The dipole moment μ_z of BeF⁻ from density matrices under an energy cap

BeF⁻ has a bond of 1.42 Å, with z pointing from Be to F. Ĥ is the Coulomb Hamiltonian of 10 electrons (4 more are frozen) in 8 orbitals: 3σ² 4σ² 1π⁴ 5σ² of Hartree–Fock (RHF) in aug-cc-pVDZ, and the 3 virtual combinations closest to the ANO-RCC-MB space. Its rounded integrals define a finite-basis problem, not the continuum one. Energies are in mEh, with totals counted from E(RHF) = −114.129 Eh. The Fock levels are 3σ −1351 (88% on F), 4σ −483 (96% on F), 1π −426 (95% on F), 5σ −37 (99% on Be), 2π 360 (95% on Be) and 6σ 595 (85% on Be). Percentages are uncertified weights of orbitals on atoms and, below, of vectors in excitations i → a of the RHF determinant (only the largest are listed).

ψ is the lowest of 328 ¹A₁ states (in C₂v), and A is the dipole moment μ_z, Σqz over all charges q, about the centre of nuclear charge (in D). Operators are projected on these states. Enclose ⟨A⟩ in ψ by semidefinite programs over the 352 elements of the one- and two-electron density matrices, given the electron number N, the spin S and an upper bound U on the energy. Bounds are rounded outwards. Widths are taken from the printed bounds; other table entries, intermediate steps and diagnostics use unrounded values.

The one-electron matrix of A has the rounded eigenvalues −3.69, −2.03 (×2), −0.86, 1.58, 4.89 (×2), 9.54, and the frozen electrons add 5.24. Filling the unrounded ones from either end with 5 pairs gives A₋ = −8.9 ≤ A ≤ A₊ = 45.4. Shell by shell, RHF gives 5.243 (frozen electrons) − 2×1.811 (3σ) − 2×2.036 (4σ) − 4×1.872 (1π) + 2×8.206 (5σ) ≈ 6.47. Every state has ⟨O†O⟩ ≥ 0 for O ~ aa (D), a†a† (Q) and a†a (G), and ⟨O†O + OO†⟩ ≥ 0 for aaa (T1) and a†aa (T2). For O ~ a†a that keep its spin and spatial symmetry, the eigenstate ψ also obeys 8 Brillouin equations ⟨[Ĥ, O]⟩ = 0 (B) and, being the lowest, stability, ⟨[O†, [Ĥ, O]]⟩ ≥ 0 (St). So ⟨A⟩ lies between the extremes of A over all density matrices that pass these tests and have ⟨Ĥ⟩ ≤ U; no gap is needed. With U = −30.90, from full CI, verified dual solutions give these intervals, whose widths are in units of 0.128, the distance from RHF's 6.474 to the uncertified true 6.346:
conditions | largest block | seconds | energy ≥ | ⟨A⟩ | width
D and occupations ≤ 2 | 16 | 0.13 | −4262 | [−8.9, 36.5] | 350
DQ | 16 | 0.16 | −104 | [2.9, 11.7] | 69
DQG | 24 | 0.36 | −33.4 | [5.6, 7.2] | 12
DQG + B | 24 | 0.36 | −33.4 | [6.08, 6.66] | 4.5
DQG + T1 + T2 | 160 | 8.0 | −30.975 | [6.22, 6.48] | 2.0
DQG + T1 + T2 + B | 160 | 10 | −30.975 | [6.300, 6.394] | 0.73

B removes 64% of the DQG width. It cannot raise the energy bound, since the relaxed set is closed under orbital rotations. T1 and T2 take the distance from that bound to U from 2.5 to 0.075, for which a square-root law predicts a width of 1.6×√(0.075/2.5) ≈ 0.28; it is 0.26. Keeping occupations between 0 and 2, DQG + B gives [5.85, 6.71] without D, [5.6, 7.1] without Q and [4.9, 10.1] without G.

On states of this N and S, with the squares O†O sorted by O's spin, the DQG certificates read, with rounded multipliers, A − 5.6 ⪰ 0.158(U − Ĥ) + squares, whose mean in ψ includes 48% from singlet G, 17% from triplet G and 17% from singlet D; and 7.2 − A ⪰ 0.145(U − Ĥ) + squares, whose mean in ψ includes 46% from singlet G, 20% from triplet G and 12% from singlet D. DQG's extreme one-electron density matrices (uncertified) differ most in:
element | of A | at the minimum | in ψ | at the maximum
5σ–6σ | 3.12 | −0.119 | −0.034 | 0.048
5σ | 8.21 | 1.913 | 1.939 | 1.950
1π–2π | 1.04 | 0.028 | 0.039 | 0.060
4σ–6σ | 1.15 | −0.003 | 0.010 | 0.026
The minimum has |⟨[Ĥ, O]⟩| = 84 for the rotation of 5σ into 6σ, and a violated doublet T2 condition, led by a†(5σ) a(5σ) a(2π). The maximum has |⟨[Ĥ, O]⟩| = 79 for the rotation of 5σ into 6σ, and a violated doublet T2 condition, led by a†(5σ) a(5σ) a(2π).

Looser caps give these intervals, beside the extremes over genuine states under the same cap:
cap U | all ¹A₁ states (uncertified) | DQG | DQG + B | DQG + B + St
none | – | [−8.9, 45.4] | [−5.5, 43.3] | [−0.6, 27.2]
0 (RHF) | [3.5, 8.8] | [3.4, 8.9] | [5.0, 7.4] | [5.0, 7.4]
−29.2 (CISD) | [5.7, 6.9] | [5.4, 7.4] | [5.98, 6.74] | [5.98, 6.74]
−30.90 (full CI) | [6.302, 6.390] | [5.6, 7.2] | [6.08, 6.66] | [6.08, 6.66]

Under the RHF and CISD caps, DQG + B gives a narrower interval than perfect knowledge of which density matrices belong to states would. With no cap, B and St leave 51% of DQG's interval, and B alone 90%. The RHF value, 6.4744, is first excluded by DQG + T1 + T2 + B, and that proves that correlation in this space lowers ⟨A⟩ by 0.080 to 0.175 D. ⟨A⟩ is positive, as DQ is the first to prove.